A moment hierarchy for spins 3/2 on a polyhedron of 8 quadrilaterals and 4 hexagons

All 18 sites have spin s = 3/2. H = Σ J Sᵢ·Sⱼ over 28 bonds:
J = 1 on the path 1–2–…–18, 1–14, 1–16, 2–7, 3–16, 4–17, 5–10, 6–9, 8–13, 9–12, 11–18, 15–18
It has 6.9×10¹⁰ states and 16 site symmetries. Enclose its ground-state energy E₀.

Bounds are rounded outwards (lower ones down, upper ones up). Gaps and percentages come from the printed bounds.

Luttinger–Tisza. As a matrix, J + diag(μ) ⪰ 0 for μ = 3 on {1…8,10…15,17,18} and 4 on {9,16}. Then H + ½Σ μSᵢ² is a sum of squares, and E₀ ≥ −½Σ μ s(s+1) = −½(16×3×3.75 + 2×4×3.75) ≥ −105.000. With s² instead, unentangled states have ⟨H⟩ ≥ −63.000.

Or split H into solvable pieces and their symmetry images, and add up the minima. S(A) sums the spins on the sites A:
  0.5 S₉·S(6,8,10,12) ≥ −0.5×(3/2)×(6 + 1) = −5.25; likewise S₁₆·S(1,3,15,17)
  0.5 S₁·S(2,14,16) ≥ −0.5×(3/2)×(9/2 + 1) = −4.125 [8 images]
  0.5 S₂·S(1,3,7) ≥ −0.5×(3/2)×(9/2 + 1) = −4.125 [8 images]
Pairs in several pieces get their full J: 2×0.5 = 1 on 1–2, 1–16, 2–7 (and pairs equivalent by symmetry). So E₀ ≥ −2×5.25 − 8×4.125 − 8×4.125 = −76.5. Luttinger–Tisza's optimum would make 0.5 S₉·S(6,8,10,12) ≈ −7.5, below its minimum.

Matrix-product states of spin 0 keeping 10, 30, 100 and 300 multiplets (19 s) certify E₀ ≤ −72.009, −72.935, −73.013 and −73.014. From below, minimize ⟨H⟩ over moments that obey ⟨O†O⟩ ≥ 0 for O in a growing span of operators, and two commutator conditions that any ground state meets. Quadratics are Sᵢ·Sⱼ, Sᵢ×Sⱼ and the symmetric traceless tensors SᵢᵃSⱼᵇ (also with i = j). Gaps are relative to the best trial energy, −73.014:
  the identity and the 18 spins, which is Luttinger–Tisza with the best μ (19 moments, <0.1 s): E₀ ≥ −105.000, gap 44%
  + quadratics on the 28 bonds (158 moments, 0.1 s): E₀ ≥ −74.097, gap 1.5%
  + quadratics on 72 pairs within distance 2 (536 moments, 0.6 s): E₀ ≥ −73.606, gap 0.81%
  + quadratics on all 153 pairs (882 moments, 3 s): E₀ ≥ −73.324, gap 0.42%
  + ⟨[H, Sᵢ·Sⱼ×Sₖ]⟩ = 0 (882 moments, 2 s): E₀ ≥ −73.323, gap 0.42%
  + ⟨[O†, [H, O]]⟩ ≥ 0 (882 moments, 7 s): E₀ ≥ −73.252, gap 0.33%
  + Sᵢ(Sⱼ·Sₖ) and Sᵢ·Sⱼ×Sₖ on connected sites (2821 moments, 22 s): E₀ ≥ −73.063, gap 0.067%
So −4.0591 ≤ E₀/18 ≤ −4.0563. Entanglement gains at least −63 + 73.014 = 10.014, and the enclosure's width, 0.049, is 0.49% of that.

The quadratics gain 31.676 in reaching −73.324. That bound falls to −75.786 (8% of the gain lost) without Sᵢ·Sⱼ, falls to −89.008 (50% of the gain lost) without Sᵢ×Sⱼ and barely changes without the tensors.

Uncertified mean ⟨Sᵢ·Sⱼ⟩ in the last relaxation (trial state in brackets), for 100 of the 153 pairs:
  distance 1: −2.65 (−2.65) on 16 pairs like 1–2, −2.55 (−2.55) on 8 pairs like 1–16, −2.55 (−2.55) on 4 pairs like 2–7
  distance 2: 2.13 (2.13) on 8 pairs like 1–3, 1.99 (1.99) on 16 pairs like 1–7, 2.02 (2.02) on 4 pairs like 1–17, 2.03 (2.03) on 8 pairs like 2–4
  distance 3: −2.01 (−2.02) on 16 pairs like 1–4
  distance 4: 1.86 (1.86) on 16 pairs like 1–5
  distance 5: −1.87 (−1.88) on 4 pairs like 1–10
The pieces' gap of 4.8% arises as the trial state's unrounded correlations give 0.5 S₉·S(6,8,10,12) ≈ −5.09 against −5.25, 0.5 S₁·S(2,14,16) ≈ −3.93 against −4.125 and 0.5 S₂·S(1,3,7) ≈ −3.93 against −4.125.

With ⟨H⟩ at most the trial energy, quadratics and commutators certify that in any ground state ⟨Sᵢ·Sⱼ⟩, averaged over the 8 pairs like 1–16, is in [−2.57, −2.51], below the unentangled limit −2.25. Likewise S(S+1) ≤ 1.6, so the total spin is 0. As no loop is frustrated, Lieb–Mattis agrees.